Three charges, L = 1 with even parity: a lower bound from the local energy, built term by term

Particles 1, 2 and 3 move with masses 1, 10 and 2 and charges −1, −1 and 4, and their centre of mass is at rest. The distances of 1 and 2 from 3 are a and b, and from each other u. Throughout, ∇² stands for Σ∇ᵢ²/mᵢ and ∇f·∇g for Σ∇ᵢf·∇ᵢg/mᵢ, summed over the moving particles. E is the lowest level with orbital angular momentum 1 and even parity. In units with ħ = 1, in which the Coulomb energy of unit charges at unit distance is 1,
  H = −∇²/2 + V, with V = −4/a − 4/b + 1/u.
A large variational calculation gives E ≈ −4.27969 (computed), and the continuum for this symmetry starts at −10/3 (the symmetry rules out s orbitals). The task is to prove a lower bound without a basis set.

The configurations are |a − b| ≤ u ≤ a + b. The cosines of the triangle's angles at 1, 2 and 3 are c₁ = (a² + u² − b²)/(2au), c₂ = (b² + u² − a²)/(2bu) and c = (a² + b² − u²)/(2ab). The Cartesian coordinates x₁, y₁, x₂, y₂ are measured from 3. The lowest state with angular momentum 0 about the z axis is unique and has no nodes beyond those that its symmetry forces, so it is χ times a function of a, b and u, where χ = x₁y₂ − y₁x₂. As ∇²χ = 0, ∇²(χf) = χΔf, where Δf = ∇²f + 2∇χ·∇f/χ. Then
  |∇a|² = 3/2, |∇b|² = 3/5, |∇u|² = 11/10, ∇a·∇b = c/2, ∇a·∇u = c₁, ∇b·∇u = c₂/10, Δa = 6/a, Δb = 12/(5b), Δu = 22/(5u).

The local energy of φ = χ exp(−S) is
  W = Hφ/φ = V + ΔS/2 − |∇S|²/2.
For any state ψ of this form, integration by parts gives ⟨ψ|H − W|ψ⟩ = ∫|∇ψ − ψ∇φ/φ|²/2 ≥ 0, so E ≥ inf W (Barta's inequality). Here S must be finite inside the region. It may have cusps, but no kink across a surface, which would add a delta function to W. W is concave in the coefficients of S, so optimizing them is a convex problem with one constraint for each configuration, and only a few constraints are active. Adding a multiple of f to S changes W at the rate Δf/2 − ∇S·∇f. It can raise the best bound by at most its coefficient times the sum of these rates, weighted by the active constraints' Lagrange multipliers. Limits are for ε → 0⁺. Where W diverges, the constraint is that its leading coefficient is not negative, and the rates are those of that coefficient. The rates use the printed coefficients. Multipliers and optimized values are only computed. The multipliers add up to 1, apart from those where W diverges, and negligible ones are left out. “Proved” means that W ≥ the bound, with its denominators cleared, was verified rigorously for all configurations by Bernstein subdivision. Proved bounds are rounded down, and the gaps and their percentages come from the bounds and E as printed.

Start with S = αa + βb + γu, for which
  W = (3α − 4)/a + 2(3β − 10)/(5b) + (11γ + 5)/(5u) − 3α²/4 − 3β²/10 − 11γ²/20 − αβc/2 − αγc₁ − βγc₂/10.
With γ = 0, β = 3.34 and α = 1.34, E ≥ −7 is proved, which leaves a gap of 2.7 to the computed E.
At the optimum, the active constraints are:
  (1) a = 1/ε + 1, b = 1, u = 1/ε (particle 1 far away, in line on the same side of 3): W → −3α²/4 − αβ/2 − αγ − 3β²/10 + βγ/10 − 11γ²/20 + 6β/5 − 4, multiplier 0.5
  (2) a = 1, b = 1/ε + 1, u = 1/ε (particle 2 far away, in line on the same side of 3): W → −3α²/4 − αβ/2 + αγ − 3β²/10 − βγ/10 − 11γ²/20 + 3α − 4, multiplier 0.5
  (3) a = 1 + ε, b = ε, u = 1 (particle 2 at 3, in line on the same side of 3): εW → 6β/5 − 4, multiplier 1.7
  (4) a = ε, b = 1 + ε, u = 1 (particle 1 at 3, in line on the same side of 3): εW → 3α − 4, multiplier 0.72
Constraint (1) lies on a = 1/ε + ℓ, b = ℓ, u = 1/ε for some ℓ, where
  W → 2(3β − 10)/(5ℓ) − 3(α + β/3 + 2γ/3)²/4 − 13(β − γ)²/60.

Each new term comes from a scan of simple ones, with constants sized from the variational wave function. Every candidate in turn is added, with all the coefficients roughly optimized, and one is picked by how much of the gap it closes, with a penalty for a long Δf. The other candidates shown are sampled afterwards, favouring those that gain, but leaving out any that beat it or nearly tie. Pairs of the candidates shown are tried too, though some may be skipped. A pair is kept only if it looks clearly better than those tried that include the term picked and have no tiny coefficient. The search also tries dropping a term that it added earlier, or changing any constant in it. These tries are reported only when they are adopted.

Round 1. About 170 candidates are tried for a term δf, including these:
  f = ln(0.05 + (u − a)²), Δf = −12(u − a)/(a(0.05 + (u − a)²)) + 44(u − a)/(5u(0.05 + (u − a)²)) + 2(13 − 10c₁)/(5(0.05 + (u − a)²)) + 4(10c₁ − 13)(u − a)²/(5(0.05 + (u − a)²)²).
  f = ln(0.2 + b²), Δf = 6/(0.2 + b²) − 12b²/(5(0.2 + b²)²).
  f = b²/(1 + a + u), Δf = 6/(1 + a + u) − 6b²/(a(1 + a + u)²) − 22b²/(5u(1 + a + u)²) − 2b(5c + c₂)/(5(1 + a + u)²) + 2b²(13 + 10c₁)/(5(1 + a + u)³).
  f = ab/(a + b), Δf = (12a⁴ + 11a³b + 20ab³ − 5abu² + 30b⁴)/(5ab(a + b)³).
  f = a²/(b + u), Δf = 15/(b + u) − 12a²/(5b(b + u)²) − 22a²/(5u(b + u)²) − 2a(c + 2c₁)/(b + u)² + a²(17 + 2c₂)/(5(b + u)³).
  f = abu/(20 + a + b + u)³.
One more from the sample is left out, because its weighted sum of rates is unreliable.
With all the coefficients optimized again:
  f | rates at (1), (2), (3), (4) | weighted sum | best δ | bound
  ln(0.05 + (u − a)²) | −5.6, 0, 0, −5.7 | −6.9 | no gain (meaning under about 1% of what is left to gain)
  ln(0.2 + b²) | −2.8, 0, 0, 0 | −1.4 | no gain
  b²/(1 + a + u) | 0, −5.7, 0, −0.75 | −3.4 | −0.29 | −6.60
  ab/(a + b) | −1.5, −0.68, 1.2, 3 | 3.1 | 0.26 | −6.38
  a²/(b + u) | −4.9, 0, −1.2, 0 | −4.5 | −0.49 | −5.69
  abu/(20 + a + b + u)³ | 0, 0, 0.00011, 0.00028 | 0.00039 | no gain
Keep a²/(b + u), so that S = αa + βb + γu + δa²/(b + u).
With δ = −0.5, γ = 1, β = 3.04 and α = 1.34, E ≥ −5.75 is proved, which leaves a gap of 1.5.
At the optimum, the active constraints are:
  (1) a = 1.72/ε, b = 1.15/ε, u = 0.87/ε (both far away, 27° apart as seen from 3): multiplier 0.67
  (2) a = 1/ε, b = 1/ε² + 1/ε, u = 1/ε² (both far away, in line on the same side of 3): W → −3α²/4 − αβ/2 + αγ − 3β²/10 − βγ/10 − 11γ²/20, multiplier 0.33
  (3) a = ε, b = 0.36ε, u = 1.36ε (both at 3, in line on opposite sides of 3): the coefficient of 1/ε in W, multiplier 0.7
  (4) a = ε, b = 1 + ε, u = 1 (particle 1 at 3, in line on the same side of 3): εW → 3α − 4, multiplier 0.33

Round 2. About 170 candidates are tried for a term ηf, including these:
  f = ln(20 + b² + u²), Δf = (1700 + 2a² + 71b² + 61u²)/(5(20 + b² + u²)²).
  f = ln(5 + a + u), Δf = 6/(a(5 + a + u)) + 22/(5u(5 + a + u)) − (13 + 10c₁)/(5(5 + a + u)²).
  f = ln(1 + b), Δf = 12/(5b(1 + b)) − 3/(5(1 + b)²).
  f = ab/(3 + a + b), Δf = 12a/(5b(3 + a + b)) + 6b/(a(3 + a + b)) + c/(3 + a + b) − a(18 + 5c)/(5(3 + a + b)²) − b(9 + c)/(3 + a + b)² + ab(21 + 10c)/(5(3 + a + b)³).
With all the coefficients optimized again:
  f | rates at (1), (2), (3), (4) | weighted sum | best η | bound
  ln(20 + b² + u²) | 0, 0, 0, 0 | 0 | no gain
  ln(5 + a + u) | 0, 0, 0.92, 0.5 | 0.81 | 3.3 | −5.18
  ln(1 + b) | 0, 0, 3.3, 0 | 2.3 | 0.81 | −4.63
  ab/(3 + a + b) | −1.3, −2.5, 0, 0.75 | −1.4 | −0.25 | −5.52
Keep ln(1 + b), so that S = αa + βb + γu + δa²/(b + u) + η ln(1 + b).
With η = 0.8, δ = −0.57, γ = 0.56, β = 2.5 and α = 1.404, E ≥ −4.64 is proved, which leaves a gap of 0.36.
At the optimum, the active constraints are:
  (1) a = 0.85, b = 0.44, u = 0.97 (92° apart as seen from 3): multiplier 0.5299
  (2) a = 1/ε + 0.9, b = 0.9, u = 1/ε (particle 1 far away, in line on the same side of 3): multiplier 0.27
  (3) a = 3.71, b = 0.73, u = 3.52 (69° apart as seen from 3): multiplier 0.13
  (4) a = 1/ε, b = 1/ε² + 1/ε, u = 1/ε² (both far away, in line on the same side of 3): W → −3α²/4 − αβ/2 + αγ − 3β²/10 − βγ/10 − 11γ²/20, multiplier 0.04
  (5) a = 0.36, b = 1.95, u = 1.59 (in line on the same side of 3): multiplier 0.03
  (6) a = 0.05, b = 0.03, u = 0.08 (in line on opposite sides of 3): multiplier 0.0001

Round 3. About 160 candidates are tried for a term ζf, including these:
  f = ln(10 + b + u), Δf = 12/(5b(10 + b + u)) + 22/(5u(10 + b + u)) − (17 + 2c₂)/(10(10 + b + u)²).
  f = ln(2 + a² + b²), Δf = 21/(2 + a² + b²) − 6a²/(2 + a² + b²)² − 12b²/(5(2 + a² + b²)²) − 4abc/(2 + a² + b²)².
  f = u/(10 + a + b), Δf = 22/(5u(10 + a + b)) − (10c₁ + c₂)/(5(10 + a + b)²) − 6u/(a(10 + a + b)²) − 12u/(5b(10 + a + b)²) + u(21 + 10c)/(5(10 + a + b)³).
  f = 1/(10 + a + b), Δf = −6/(a(10 + a + b)²) − 12/(5b(10 + a + b)²) + (21 + 10c)/(5(10 + a + b)³).
  f = abu/(5 + a + b + u)².
  f = u²/(1 + a + b), Δf = 11/(1 + a + b) − 6u²/(a(1 + a + b)²) − 12u²/(5b(1 + a + b)²) − 2u(10c₁ + c₂)/(5(1 + a + b)²) + u²(21 + 10c)/(5(1 + a + b)³).
  f = (b − u)³/(0.5 + a)², Δf = 36(b − u)²/(5b(0.5 + a)²) − 66(b − u)²/(5u(0.5 + a)²) + 3(17 − 2c₂)(b − u)/(5(0.5 + a)²) − 12(b − u)³/(a(0.5 + a)³) + 6(2c₁ − c)(b − u)²/(0.5 + a)³ + 9(b − u)³/(0.5 + a)⁴.
With all the coefficients optimized again:
  f | rates at (1), (2), (3), (4), (5), (6) | weighted sum | best ζ | bound
  ln(10 + b + u) | 0.11, 0, −0.093, 0, −0.0037, 6.3 | 0.047 | 1.8 | −4.61
  ln(2 + a² + b²) | 1.7, 0, −0.70, 0, −0.30, 5.2 | 0.80 | 0.016 | −4.62
  u/(10 + a + b) | 0.030, 0, −0.027, 0, 0.11, 2.4 | 0.016 | 1.2 | −4.62
  1/(10 + a + b) | −0.019, 0, 0.0096, 0, −0.024, −0.96 | −0.0096 | −5.1 | −4.61
  abu/(5 + a + b + u)² | 0.023, −0.20, −0.053, −0.70, 0.18, 0.012 | −0.071 | −0.47 | −4.62
  u²/(1 + a + b) | 0.37, 1.7, −0.13, 6.1, 1.6, 4.1 | 0.93 | 0.25 | −4.58
  (b − u)³/(0.5 + a)² | −0.70, −5.4, −0.95, −2.8, −1.9, −0.21 | −2.1 | −0.097 | −4.54
Keep (b − u)³/(0.5 + a)², so that S = αa + βb + γu + δa²/(b + u) + η ln(1 + b) + ζ(b − u)³/(0.5 + a)².
With ζ = −0.1, η = 0.9, δ = −0.53, γ = 0.33, β = 2.45 and α = 1.46, E ≥ −4.55 is proved, which leaves a gap of 0.27.
At the optimum, the active constraints are:
  (1) a = 2.09, b = 0.51, u = 2.04 (77° apart as seen from 3): multiplier 0.76
  (2) a = 0.46, b = 1.2, u = 0.94 (46° apart as seen from 3): multiplier 0.14
  (3) a = 1/ε, b = 1/ε² + 1/ε, u = 1/ε² (both far away, in line on the same side of 3): W → −3α²/4 − αβ/2 + αγ − 3αζ/2 − 3β²/10 − βγ/10 − βζ/2 − 11γ²/20 + γζ − 3ζ²/4, multiplier 0.05
  (4) a = 1/ε, b = 0.43, u = 1/ε + 0.43 (particle 1 far away, in line on opposite sides of 3): multiplier 0.05
Constraint (4) lies on a = 1/ε, b = ℓ, u = 1/ε + ℓ for some ℓ, where
  W → 2(3β − 3δ + 9ζ − 10)/(5ℓ) + 6η/(5ℓ(1 + ℓ)) − 3η/(10(1 + ℓ)²) − 3(α − β/3 + 2γ/3 + 5δ/3 − ζ − η/(3(1 + ℓ)))²/4 − 13(β + γ − 2δ + η/(1 + ℓ))²/60.

Round 4. About 160 candidates are tried for a term κf, including these:
  f = ln(1 + a − b + u), Δf = 6/(a(1 + a − b + u)) − 12/(5b(1 + a − b + u)) + 22/(5u(1 + a − b + u)) − (16 − 5c + 10c₁ − c₂)/(5(1 + a − b + u)²).
  f = ln(10 + b + u).
  f = b²/(2 + a + b + u), Δf = 6/(2 + a + b + u) − 6b²/(a(2 + a + b + u)²) − 22b²/(5u(2 + a + b + u)²) − 2b(12 + 5c + c₂)/(5(2 + a + b + u)²) + 2b²(16 + 5c + 10c₁ + c₂)/(5(2 + a + b + u)³).
  f = b²/(1 + a + u)², Δf = 6/(1 + a + u)² − 12b²/(a(1 + a + u)³) − 44b²/(5u(1 + a + u)³) − 4b(5c + c₂)/(5(1 + a + u)³) + 6b²(13 + 10c₁)/(5(1 + a + u)⁴).
  f = ln(1 + b + u), Δf = 12/(5b(1 + b + u)) + 22/(5u(1 + b + u)) − (17 + 2c₂)/(10(1 + b + u)²).
With all the coefficients optimized again:
  f | rates at (1), (2), (3), (4) | weighted sum | best κ | bound
  ln(1 + a − b + u) | −0.37, 5.4, 0, 0 | 0.47 | 0.35 | −4.487
  ln(10 + b + u) | −0.0071, 0.073, 0, 0 | 0.0048 | no gain
  b²/(2 + a + b + u) | 0.13, −0.88, −1.1, 0 | −0.079 | −0.14 | −4.533
  b²/(1 + a + u)² | 0.042, −1.6, 0, 0 | −0.19 | −0.18 | −4.523
  ln(1 + b + u) | −0.074, 0.21, 0, 0 | −0.027 | no gain
Keep ln(1 + a − b + u), so that S = αa + βb + γu + δa²/(b + u) + η ln(1 + b) + ζ(b − u)³/(0.5 + a)² + κ ln(1 + a − b + u).
With κ = 0.4, ζ = −0.14, η = 0.8, δ = −0.3, γ = 0.3, β = 2.76 and α = 1.02, E ≥ −4.5 is proved, which leaves a gap of 0.22.
At the optimum, the active constraints are:
  (1) a = 1.71, b = 0.54, u = 1.61 (70° apart as seen from 3): multiplier 0.744
  (2) a = 0.83, b = 1.99, u = 1.78 (63° apart as seen from 3): multiplier 0.19
  (3) a = 2.26, b = 0.26, u = 2.52 (in line on opposite sides of 3): multiplier 0.06
  (4) a = 1/ε² + 1/ε, b = 1/ε², u = 1/ε (both far away, in line on the same side of 3): multiplier 0.006

Round 5. About 160 candidates are tried for a term νf, including these:
  f = ab/(a + b).
  f = u²/(2 + u), Δf = 11/(2 + u) − 44u/(5(2 + u)²) + 11u²/(5(2 + u)³).
  f = (a − b)²/(10 + a + b)³.
  f = au/(2 + a + b + u).
With all the coefficients optimized again:
  f | rates at (1), (2), (3), (4) | weighted sum | best ν | bound
  ab/(a + b) | −0.094, 0.28, 2.0, −1.3 | 0.095 | 0.15 | −4.480
  u²/(2 + u) | 0.11, 0.36, −0.63, −1.6 | 0.10 | 0.60 | −4.455
  (a − b)²/(10 + a + b)³ | 0.00010, −0.0019, −0.0037, 0 | −0.00051 | −24 | −4.482
  au/(2 + a + b + u) | −0.0700, 0.314, −0.140, −0.779 | −0.0055 | no gain
Keep u²/(2 + u), so that S = αa + βb + γu + δa²/(b + u) + η ln(1 + b) + ζ(b − u)³/(0.5 + a)² + κ ln(1 + a − b + u) + νu²/(2 + u).
With ν = 0.6, κ = 0.5, ζ = −0.11, η = 0.8, δ = −0.29, γ = −0.1, β = 2.8 and α = 0.95, E ≥ −4.46 is proved, which leaves a gap of 0.18.
At the optimum, the active constraints are:
  (1) a = 1.16, b = 0.51, u = 1.15 (76° apart as seen from 3): multiplier 0.401
  (2) a = 2.34, b = 0.62, u = 2.08 (58° apart as seen from 3): multiplier 0.39
  (3) a = 0.8, b = 2.7, u = 2.5 (67° apart as seen from 3): multiplier 0.12
  (4) a = 1/ε, b = 0.42, u = 1/ε + 0.42 (particle 1 far away, in line on opposite sides of 3): multiplier 0.08
  (5) a = 1/ε² + 1/ε, b = 1/ε², u = 1/ε (both far away, in line on the same side of 3): multiplier 0.009
  (6) a = ε, b = 0.15ε, u = 1.15ε (both at 3, in line on opposite sides of 3): εW → 3α + 8β + 44γ/23 + 8925δ/50531 + 8η − 71κ/23 − 2056/69, multiplier 0.0095

Round 6. About 150 candidates are tried for a term τf, including these:
  f = (b − u)²/(2 + a)², Δf = 24(b − u)/(5b(2 + a)²) − 44(b − u)/(5u(2 + a)²) + (17 − 2c₂)/(5(2 + a)²) − 12(b − u)²/(a(2 + a)³) + 4(2c₁ − c)(b − u)/(2 + a)³ + 9(b − u)²/(2 + a)⁴.
  f = ln(5 + b² + u²), Δf = (425 + 2a² + 71b² + 61u²)/(5(5 + b² + u²)²).
  f = (b − u)²/(0.5 + a)², Δf = 24(b − u)/(5b(0.5 + a)²) − 44(b − u)/(5u(0.5 + a)²) + (17 − 2c₂)/(5(0.5 + a)²) − 12(b − u)²/(a(0.5 + a)³) + 4(2c₁ − c)(b − u)/(0.5 + a)³ + 9(b − u)²/(0.5 + a)⁴.
  f = ln(1 + b + u).
  f = ln(10 + a + u), Δf = 6/(a(10 + a + u)) + 22/(5u(10 + a + u)) − (13 + 10c₁)/(5(10 + a + u)²).
With all the coefficients optimized again:
  f | rates at (1), (2), (3), (4), (5), (6) | weighted sum | best τ | bound
  (b − u)²/(2 + a)² | 0.13, 0.13, 0.11, 0, 0, 0 | 0.12 | 0.78 | −4.420
  ln(5 + b² + u²) | 0.41, −0.032, −0.42, 0, 0, 0 | 0.10 | 0.33 | −4.443
  (b − u)²/(0.5 + a)² | 0.40, 0.39, 0.45, 0, 0, 0 | 0.37 | 0.052 | −4.443
  ln(1 + b + u) | 0.19, −0.16, −0.27, 0, 0, 9.9 | 0.075 | 0.45 | −4.443
  ln(10 + a + u) | 0.0733, −0.102, 0.106, 0, 0, 0.491 | 0.0070 | no gain
Keep (b − u)²/(2 + a)², so that S = αa + βb + γu + δa²/(b + u) + η ln(1 + b) + ζ(b − u)³/(0.5 + a)² + κ ln(1 + a − b + u) + νu²/(2 + u) + τ(b − u)²/(2 + a)².
With τ = 0.8, ν = 1, κ = 0.6, ζ = −0.07, η = 1, δ = −0.28, γ = −0.53, β = 2.81 and α = 0.93, E ≥ −4.426 is proved, which leaves a gap of 0.15.

In all, S = 0.93a + 2.81b − 0.53u − 0.28a²/(b + u) + ln(1 + b) − 0.07(b − u)³/(0.5 + a)² + 0.6 ln(1 + a − b + u) + u²/(2 + u) + 0.8(b − u)²/(2 + a)²
gives E ≥ −4.426. The gap is 5.4% of the first one, and 15% of the binding energy. Optimized, all the terms give −4.420, and leaving out one that was added earlier would give:
  without a²/(b + u): −4.88
  without ln(1 + b): −4.97
  without (b − u)³/(0.5 + a)²: −4.50
  without ln(1 + a − b + u): −4.54
  without u²/(2 + u): −4.49